8 to 41 fermions held together by springs and Coulomb repulsion in two dimensions

N identical fermions move in the two-dimensional continuum at zero total momentum, with H = Σpᵢ²/2m + Σv(rᵢⱼ) over all pairs and v(r) = r² + 0.5/r. Units are ħ = m = 1. They have four spin states. Bound the bottom E of the spectrum when these hold 3 + 3 + 1 + 1, 3 + 3 + 2 + 1, 8 + 3 + 3 + 2 or 15 + 11 + 9 + 6 particles.

Bounds are rounded outwards (lower ones down, upper ones up), with each boson energy in the summary rounded up. Gaps come from the printed numbers.

Pairs. At zero total momentum H is the sum over pairs of ap² + v with a = 2/N (Hall–Post), so an even pair is above that operator's lowest even level, and an odd pair above its lowest odd one. Even pairs outnumber odd ones by at most Σ(column − row) over the Young diagram whose columns are the spin populations.
Stars. H is also half the sum, over each choice of a central particle, of the others moving independently around it in ap² + v with a = 1/(N − 1) (Lévy-Leblond). They must fill its levels by Pauli's rule. Let Fₙ be the sum of the lowest n states; labels such as 1p count the levels within a partial wave. A spin state with n particles then contributes [(N − n)Fₙ + nFₙ₋₁]/2.
Upper bounds come from determinants of oscillator orbitals, the lowest being exp(−r²/2s), filled in the order x, y, xx, xy, …. With Q quanta, their internal kinetic energy is (Q + (N − 1))/2s, and their potential energy is a sum of Talmi integrals Iₖ, the means of v in the densities r²ᵏ exp(−r²/2s). As v is convex in r², any tangent α + λr² lies below it, and that solvable problem bounds E from the same side (envelope theory).

N = 3 + 3 + 1 + 1. At a = 1/4 the even and odd levels are at least 1.999 and 2.596. The diagram gives 2, so at least 13 of the 28 pairs are odd, and E ≥ 15 × 1.999 + 13 × 2.596 ≥ 63.73. At a = 1/7 the lowest states are at or above 1.811 (1s) and 2.181 (1p ×2), so E ≥ 5 F₃ + 3 F₂ + 7 F₁ = 5 × 6.173 + 3 × 3.992 + 7 × 1.811 ≥ 55.51. The determinant has Q = 4 and ⟨H⟩ = 5.5/s + 14I₀ + 12I₁ + 2I₂. At s = 0.323, I₀, I₁, … ≈ 1.749, 1.843, 2.351, so ⟨H⟩ ≈ 17.028 + 51.304 and E ≤ 68.34. The tangent at r = 0.963 has α ≈ 0.7788 and λ ≈ 0.7201, so E ≥ 28α + 11√(16λ) ≥ 59.14.

N = 3 + 3 + 2 + 1. At a = 2/9 the even and odd levels are at least 1.955 and 2.497. The diagram gives 3, so on average at least 16.5 of the 36 pairs are odd, and E ≥ 19.5 × 1.955 + 16.5 × 2.497 ≥ 79.32. At a = 1/8 the lowest states are at or above 1.774 (1s) and 2.102 (1p ×2), so E ≥ 6 F₃ + 6.5 F₂ + 5 F₁ = 6 × 5.978 + 6.5 × 3.876 + 5 × 1.774 ≥ 69.93. The determinant has Q = 5 and ⟨H⟩ = 6.5/s + (35/2)I₀ + (29/2)I₁ + 4I₂. At s = 0.307, I₀, I₁, … ≈ 1.7450, 1.7935, 2.2661, so ⟨H⟩ ≈ 21.173 + 65.608 and E ≤ 86.79. The tangent at r = 0.954 has α ≈ 0.7862 and λ ≈ 0.7121, so E ≥ 36α + 13√(18λ) ≥ 74.84.

N = 8 + 3 + 3 + 2. At a = 1/8 the even and odd levels are at least 1.774 and 2.102. The diagram gives −20, so at least 70 of the 120 pairs are odd, and E ≥ 50 × 1.774 + 70 × 2.102 ≥ 235.8. At a = 1/15 the lowest states are at or above 1.623 (1s), 1.805 (1p ×2), 2.165 (1d ×2), 2.555 (2s) and 2.591 (1f ×2), so E ≥ 4 F₈ + 4 F₇ + 13 F₃ + 10 F₂ + F₁ = 4 × 17.300 + 4 × 14.709 + 13 × 5.233 + 10 × 3.428 + 1 × 1.623 ≥ 231.9. The determinant has Q = 19 and ⟨H⟩ = 17/s + (601/16)I₀ + (3711/64)I₁ − (249/16)I₂ + (1525/32)I₃ − (163/8)I₄ + (815/64)I₅. At s = 0.227, I₀, I₁, … ≈ 1.7693, 1.5656, 1.8552, 2.2270, 2.6296, 3.0477, so ⟨H⟩ ≈ 74.89 + 219.73 and E ≤ 294.7. The tangent at r = 0.97 has α ≈ 0.7732 and λ ≈ 0.7261, so E ≥ 120α + 34√(32λ) ≥ 256.6.

N = 15 + 11 + 9 + 6. At a = 2/41 the even and odd levels are at least 1.563 and 1.697. The diagram gives −164, so at least 492 of the 820 pairs are odd, and E ≥ 328 × 1.563 + 492 × 1.697 ≥ 1347. At a = 1/40 the lowest states are at or above 1.460 (1s), 1.528 (1p ×2), 1.694 (1d ×2), 1.913 (1f ×2), 2.024 (2s), 2.103 (2p ×2), 2.160 (1g ×2), 2.285 (2d ×2) and 2.425 (1h ×2), so E ≥ 13 F₁₅ + 7.5 F₁₄ + 15 F₁₁ + 5.5 F₁₀ + 16 F₉ + 4.5 F₈ + 17.5 F₆ + 3 F₅ = 13 × 29.275 + 7.5 × 26.850 + 15 × 20.120 + 5.5 × 17.960 + 16 × 15.857 + 4.5 × 13.754 + 17.5 × 9.817 + 3 × 7.904 ≥ 1493. The determinant has Q = 89 and ⟨H⟩ = 64.5/s + ⟨V⟩. At s = 0.147, ⟨H⟩ ≈ 439 + 1462 and E ≤ 1901. The tangent at r = 0.928 has α ≈ 0.8082 and λ ≈ 0.6872, so E ≥ 820α + 129√(82λ) ≥ 1631.

Summary. The first bound puts every pair in the even level. The gap is between the best lower bound and the upper one, relative to the trial state's kinetic energy.
N | no Pauli rule | parity | stars | envelope | upper bound | gap
3 + 3 + 1 + 1 | 55.97 | 63.73 | 55.51 | 59.14 | 68.34 | 27% (parity)
3 + 3 + 2 + 1 | 70.38 | 79.32 | 69.93 | 74.84 | 86.79 | 35% (parity)
8 + 3 + 3 + 2 | 212.8 | 235.8 | 231.9 | 256.6 | 294.7 | 51% (envelope)
15 + 11 + 9 + 6 | 1281 | 1347 | 1493 | 1631 | 1901 | 62% (envelope)
Subtracting the energy of a Gaussian state of as many bosons proves that antisymmetry costs at least 63.73 − 58.90 = 4.83 for N = 8, 79.32 − 74.47 = 4.85 for N = 9, 256.6 − 232.6 = 24.0 for N = 16 and 1631 − 1496 = 135 for N = 41.